The saturation field of a spin-½ Heisenberg strip with two sites and two triangles per cell

Each cell n ∈ ℤ has spins aₙ and bₙ of length ½ (ħ = 1), and

H = H₀ − h Sᶻ_total, with H₀ = Σₙ [2 (aₙ·bₙ + bₙ·aₙ₊₁) + aₙ·aₙ₊₁ + aₙ·aₙ₊₂].

Bracket h_sat, the least h at which the polarized state is a ground state.

Upper bounds are rounded up.

The polarized state has ⟨H₀⟩ = 2 × 2 × 1/4 + 2 × 1/4 = 1.5 per cell. A magnon (one spin lowered by a step) of momentum k costs an eigenvalue of h + T, where the Hermitian matrix T has

T_aa = −4 + cos k + cos 2k, T_bb = −2, T_ab = 1 + e^(−ik).

With u = cos k, det(h + T) = h² + 2u²h + uh − 7h − 4u² − 4u + 8. This is h(h − 4) at k = 0 and (h − 4)(h − 2) at k = π. Over all k, the largest root in h occurs at k ≈ 0.535π. Below it a magnon lowers the energy, so h_sat ≥ h₁ ≈ 5.58264.

For each spin let ν = ½ − Sᶻ and β = S⁺. Then, summing the quadratic form over sites, H = const + β†(h + T)β + V, with

V = Σₙ [2 [ν(aₙ)ν(bₙ) + ν(bₙ)ν(aₙ₊₁)] + ν(aₙ)ν(aₙ₊₁) + ν(aₙ)ν(aₙ₊₂)].

Every part is nonnegative at h₁, so h_sat = h₁ exactly.

For comparison, H is the sum of the translates of

K = a₁·b₁ + a₂·b₂ + b₁·a₂ + b₂·a₃ + (1/2) (a₁·a₂ + a₂·a₃) + a₁·a₃ − h[(1/3) (aᶻ₁ + aᶻ₂ + aᶻ₃) + (1/2) (bᶻ₁ + bᶻ₂)],

whose polarized state lies below all its states with 1, 2, 3 and 4 magnons beyond h ≈ 5.660, 4.760, 2.879 and 1.247 respectively (no larger number needs more than the highest of these), so h_sat ≤ 5.660. Adding to K the best terms that cancel between translates gives 5.58265.

With coupling g on aₙ·aₙ₊₁ + aₙ·aₙ₊₂, the cluster a₁…a₄ confirms each h₁ as h_sat to 0.00001:

g | h₁ | reached at
−1 | 4 | k = 0
0.25 | 4.0167 | k ≈ 0.234π
0.5 | 4.3724 | k ≈ 0.445π
1.5 | 7.0008 | k ≈ 0.559π
2 | 8.4872 | k ≈ 0.568π
3 | 11.5342 | k ≈ 0.575π